A particle in a nonomino with two partitions

· · A ·
B C D E
F G H ·
· I · ·

A to I are unit squares. Walls of zero thickness stand between F and G and between G and H. Bound the lowest eigenvalue λ of the continuum −∇² in the lettered region, with ψ = 0 on its walls. Where is the coarse lower bound's slack?

Bounds are rounded outwards (lower ones down, upper ones up). Gaps come from the printed bounds.

Enlarging the region lowers λ, so the enclosing 4×4 box gives λ ≥ π²(1/16 + 1/16) ≥ 1.233. Rounding it into a disc of the same area 9 also lowers it (Faber–Krahn), so λ ≥ 2.4048²π/9 ≥ 2.018. Along a wall-to-wall chord of length ℓ, the kinetic energy is at least π²/ℓ² per unit probability. Summed over the axis-parallel chords through a point, 1/ℓ² is 1/16 + 1/9 = 25/144 in C and D; 1/16 + 1/4 = 5/16 in B; 1/16 + 1 = 17/16 in E; 1/9 + 1 = 10/9 in A, G, H and I; 1/4 + 1 = 5/4 in F. So λ ≥ 25π²/144 ≥ 1.713.

The inscribed 4×1 rectangle BCDE gives λ ≤ 17π²/16 ≤ 10.49. A better trial state mixes the normalized ground states of four rectangles, each extended by zero: u₁ on BCDE (4×1, level 10.49), u₂ on ADH (1×3, level 10.97), u₃ on CGI (1×3, level 10.97) and u₄ on BF (1×2, level 12.34). Where they overlap, (∫uᵢuⱼ, ∫∇uᵢ·∇uⱼ) is (0.415, 0.712) for u₁u₂; (0.207, 0.356) for u₁u₃; (0.144, 0.445) for u₁u₄. These are rounded to the safe side, and ψ = 5u₁ + 4u₂ + 2u₃ + u₄ has ∫ψ² ≥ 68.18 and ∫|∇ψ|² ≤ 534.04, so λ ≤ 7.833.

Hersch's method gives each shared edge its own number p, and adds p∫ψ² over that edge to the energy on one side and −p∫ψ² on the other, which changes nothing in total. Each square then separates into intervals with these Robin coefficients at their ends (∞ at walls), and λ is at least the lowest square's level. The table gives each interval's two coefficients and its ground state, with rounded constants and coordinates measured within the square, and adds up the exact levels, each rounded down.

square | x ends: ground state | y ends: ground state | level ≥
A | (∞, ∞): sin(πx) | (−2.2, ∞): sinh(2.14(1−y)) | 9.86 − 4.58 = 5.28
B | (∞, −1): x | (2.2, ∞): sin(2.33(1−y)) | 5.41
C | (1, −0.6): sinh(0.420x + 0.45) | (2.1, ∞): sin(2.31(1−y)) | −0.18 + 5.33 = 5.15
D | (0.6, 2.2): sin(1.41(1−x) + 0.57) | (2.2, 2.2): cos(1.78y − 0.89) | 1.97 + 3.17 = 5.14
E | (−2.2, ∞): sinh(2.14(1−x)) | (∞, ∞): sin(πy) | −4.58 + 9.86 = 5.28
F | (∞, ∞): sin(πx) | (∞, −2.2): sinh(2.14y) | 9.86 − 4.58 = 5.28
G | (∞, ∞): sin(πx) | (2.2, −2.1): sinh(2.10y + 1.9) | 9.86 − 4.41 = 5.45
H | (∞, ∞): sin(πx) | (∞, −2.2): sinh(2.14y) | 9.86 − 4.58 = 5.28
I | (∞, ∞): sin(πx) | (∞, −2.2): sinh(2.14y) | 9.86 − 4.58 = 5.28

Hence λ ≥ 5.14, set by D. Subdividing tightens this. Each row below uses the optimal p on its grid for the lower bound, and Rayleigh–Ritz with piecewise biquadratic functions for the upper one. Graded parts grow as 1:3:5:… from both ends.

parts per side | numbers p | functions | lower | upper | gap/upper | time
1 | 8 | 17 | 5.19 | 6.41 | 19% | 5 ms
2 equal | 52 | 105 | 5.28 | 6.28 | 16% | 10 ms
4 equal | 248 | 497 | 5.60 | 6.16 | 9.1% | 20 ms
8 equal | 1072 | 2145 | 5.81 | 6.11 | 4.9% | 70 ms
8 graded | 1072 | 2145 | 5.94 | 6.07 | 2.1% | 60 ms
16 graded | 4448 | 8897 | 6.019 | 6.057 | 0.63% | 0.4 s

The certificate's 5.14 closes 77% of the gap between Faber–Krahn's 2.018 and the upper bound 6.057.

With undivided squares, the best p makes all 9 levels equal, and their Lagrange multipliers act as probabilities. On the best trial state the 9 inequalities have a total slack of 6.057 − 5.19 ≈ 0.87. The shares, uncertified, are:

square | multiplier | trial probability | slack
D | 48.6% | 52.9% | 49.7%
C | 27.6% | 25.3% | 27.6%
H | 5.2% | 5.4% | 5.8%
A | 5.2% | 4.7% | 3.1%
E | 3.7% | 4.3% | 2.5%
G | 5.6% | 3.8% | 6.0%
B | 3.4% | 3.1% | 3.8%
F | 0.6% | 0.4% | 1.5%
I | 0.1% | 0.1% | <0.1%